Handy–Bessis bounds for the potential −0.3x⁶ + 2.5x⁴ − 0.8x² on −2 < x < 2

A particle is held in −2 < x < 2 by hard walls, where ψ = 0. It has H = ½p² + V, with V = −0.3x⁶ + 2.5x⁴ − 0.8x² and ħ = m = 1. V has local minima of −0.0653 at x ≈ ±0.406; a local maximum of 0 at x = 0. Bound the lowest level, E₀.

Bounds, including derived ones, are rounded outwards (lower ones down, upper ones up). Widths and widening factors come from the printed numbers.

The lowest state has no node, so μₜ = ∫xᵗψ dx are the moments of a positive measure. For a test function h, (H − E)h = R with
  R = −0.5h″ + (−0.3x⁶ + 2.5x⁴ − 0.8x² − E)h.
At E = E₀, ∫Rψ dx = −σh(−2) − σh(2), where σ = 0.5|ψ′| at x = 2. Taking h = xᵗ for even t gives
  −0.3μₜ₊₆ + 2.5μₜ₊₄ − 0.8μₜ₊₂ − Eμₜ − 0.5t(t − 1)μₜ₋₂ + 2σ·2ᵗ = 0
With μ₀ = 1, in terms of E, μ₂, μ₄ and μ₆,
  σ = 0.5E + 0.4μ₂ − 1.25μ₄ + 0.15μ₆
  μ₈ = (−10 + 40E + 32μ₂ − 10Eμ₂ − 108μ₄ + 37μ₆)/3
  μ₁₀ = (−250 + 1480E + 1004μ₂ − 250Eμ₂ − 3900μ₄ − 30Eμ₄ + 1045μ₆)/9
  μ₁₂ = (−6010 + 41800E + 28940μ₂ − 6010Eμ₂ − 110658μ₄ − 750Eμ₄ + 26965μ₆ − 90Eμ₆)/27
  μ₁₄ = (−144250 + 1079500E − 3600E² + 754700μ₂ − 147130Eμ₂ + 900E²μ₂ − 2845650μ₄ − 8310Eμ₄ + 662221μ₆ − 5580Eμ₆)/81

Their Hankel matrix must be positive, also when weighted by 4 − x². For instance,
  μ₄μ₈ − μ₆² = (−10μ₄ + 40Eμ₄ + 32μ₂μ₄ − 10Eμ₂μ₄ − 108μ₄² + 37μ₄μ₆ − 3μ₆²)/3 ≥ 0
Where that fails, some h has R > 0 and is not negative at a wall, which the integral above forbids at E₀. At E = 0.4,
  h = x⁴ − 6x² + 11
  h″ = 12x² − 12
  R = −0.3x¹⁰ + 4.3x⁸ − 19.1x⁶ + 31.9x⁴ − 12.4x² + 1.6
R is positive for −2 < x < 2, with minimum 0.21 at x ≈ ±0.494. As h > 0 too, the local energy E + R/h exceeds E, and E₀ > 0.4 (Barta).
At E = 0.676,
  h = −x¹² + 13.5x¹⁰ − 71x⁸ + 163.7x⁶ − 45x⁴ − 518x² + 765.7
  h″ = −132x¹⁰ + 1215x⁸ − 3976x⁶ + 4911x⁴ − 540x² − 1036
  R = 0.3x¹⁸ − 6.55x¹⁶ + 55.85x¹⁴ − 236.734x¹² + 536.424x¹⁰ − 647.564x⁸ + 388.6288x⁶ − 96.43x⁴ + 7.608x² + 0.3868
R is positive for −2 < x < 2, with minimum 0.26 at x ≈ ±0.478. Also h > 0, so E₀ > 0.676.
At E = 1.3,
  h = −x⁴ + 5.4x² − 5.3
  h″ = −12x² + 10.8
  R = 0.3x¹⁰ − 4.12x⁸ + 15.89x⁶ − 16.27x⁴ + 3.22x² + 1.49
R is positive for −2 < x < 2, with minimum 0.20 at x ≈ ±0.899. Here h(2) = 0.3, and h changes sign at x ≈ ±1.14. Kept only where h < 0, so that hR < 0, the test function is a trial state of energy below E, so E₀ < 1.3.
At E = 0.72,
  h = −x¹⁰ + 9x⁸ − 25x⁶ + 2x⁴ + 112x² − 156
  h″ = −90x⁸ + 504x⁶ − 750x⁴ + 24x² + 224
  R = 0.3x¹⁶ − 5.2x¹⁴ + 30.8x¹² − 69.58x¹⁰ + 29.92x⁸ + 91.2x⁶ − 106.04x⁴ + 32.16x² + 0.32
R is positive for −2 < x < 2, with minimum 0.32 at x = 0. Here h(2) = 4, and h changes sign at x ≈ ±1.58, so E₀ < 0.72.
The table has the best bounds found as more moments are used, each with an exactly checked h. Diagonalization guides the search for E. The interval's width is relative to the first excitation energy, E₁ − E₀ ≈ 1.93.

moments up to | largest parity block | E₀ | width | seconds
x⁶ | 2 | ≥ −0.07 | — | 0.02
x⁸ | 3 | ≥ 0.19 | — | 0.04
x¹⁰ | 3 | [0.50, 1.13] | 0.33 | 0.05
x¹² | 4 | [0.51, 0.85] | 0.18 | 0.04
x¹⁴ | 4 | [0.58, 0.82] | 0.12 | 0.04
x¹⁶ | 5 | [0.631, 0.712] | 0.042 | 0.04
x²⁰ | 6 | [0.6787, 0.6824] | 0.0019 | 0.05
x²⁴ | 7 | [0.68027, 0.68074] | 2.4×10⁻⁴ | 0.06
x²⁸ | 8 | [0.680468, 0.680482] | 7.3×10⁻⁶ | 0.08
x³² | 9 | [0.6804747, 0.68047577] | 5.5×10⁻⁷ | 0.09
x⁴⁰ | 11 | [0.68047532, 0.68047533] | 5.2×10⁻⁹ | 0.2

With moments up to x¹⁴: leaving out the matrix weighted by 4 − x² widens the interval to [0.55, 0.87], by a factor of 1.3. Leaving out the sign of σ widens the interval to [0.58, 0.85], by a factor of 1.13.

E₀ is concave in the coefficient of x⁴ in V, with slope ⟨x⁴⟩. The same method gives E₀ ≥ 0.6627202 at 2.4 and E₀ ≥ 0.6974704 at 2.6. The chords to E₀ ≤ 0.68047533 at 2.5 put ⟨x⁴⟩ in [0.1699, 0.1776], and diagonalization gives 0.1736.

Let E* be the lowest level for odd states. With test functions x h, and now μₜ = ∫xᵗ x ψ dx and σ = 0.5x |ψ′| at x = 2,
  R = −0.5h″ − x⁻¹h′ + (−0.3x⁶ + 2.5x⁴ − 0.8x² − E)h
  −0.3μₜ₊₆ + 2.5μₜ₊₄ − 0.8μₜ₊₂ − Eμₜ − 0.5t(t + 1)μₜ₋₂ + 2σ·2ᵗ = 0
  σ = 0.5E + 0.4μ₂ − 1.25μ₄ + 0.15μ₆
  μ₈ = (−30 + 40E + 32μ₂ − 10Eμ₂ − 108μ₄ + 37μ₆)/3
  μ₁₀ = (−750 + 1480E + 884μ₂ − 250Eμ₂ − 3900μ₄ − 30Eμ₄ + 1045μ₆)/9
At E = 2.46,
  h = x¹⁰ + 30x⁸ − 600x⁶ + 3700x⁴ − 9900x² + 10300
  h′ = 10x⁹ + 240x⁷ − 3600x⁵ + 14800x³ − 19800x
  h″ = 90x⁸ + 1680x⁶ − 18000x⁴ + 44400x² − 19800
  R = −0.3x¹⁶ − 6.5x¹⁴ + 254.2x¹² − 2636.46x¹⁰ + 12571.2x⁸ − 30404x⁶ + 37168x⁴ − 20886x² + 4362
R is positive for −2 < x < 2, with minimum 78 at x ≈ ±0.764. Also h > 0, so E* > 2.46.
At E = 2.68,
  h = x¹² − 14x¹⁰ + 70x⁸ − 115x⁶ − 213x⁴ + 1080x² − 1223
  h′ = 12x¹¹ − 140x⁹ + 560x⁷ − 690x⁵ − 852x³ + 2160x
  h″ = 132x¹⁰ − 1260x⁸ + 3920x⁶ − 3450x⁴ − 2556x² + 2160
  R = −0.3x¹⁸ + 6.7x¹⁶ − 56.8x¹⁴ + 218.02x¹² − 320.08x¹⁰ − 182.1x⁸ + 1025.5x⁶ − 935.66x⁴ + 214x² + 37.64
R is positive for −2 < x < 2, with minimum 1.9 at x ≈ ±0.906. Here h(2) = 9, and h changes sign at x ≈ ±1.79, so E* < 2.68.
Moments up to x⁴⁰ put E* in [2.61531705, 2.61531707], and E* − E₀ in [1.93484172, 1.93484175].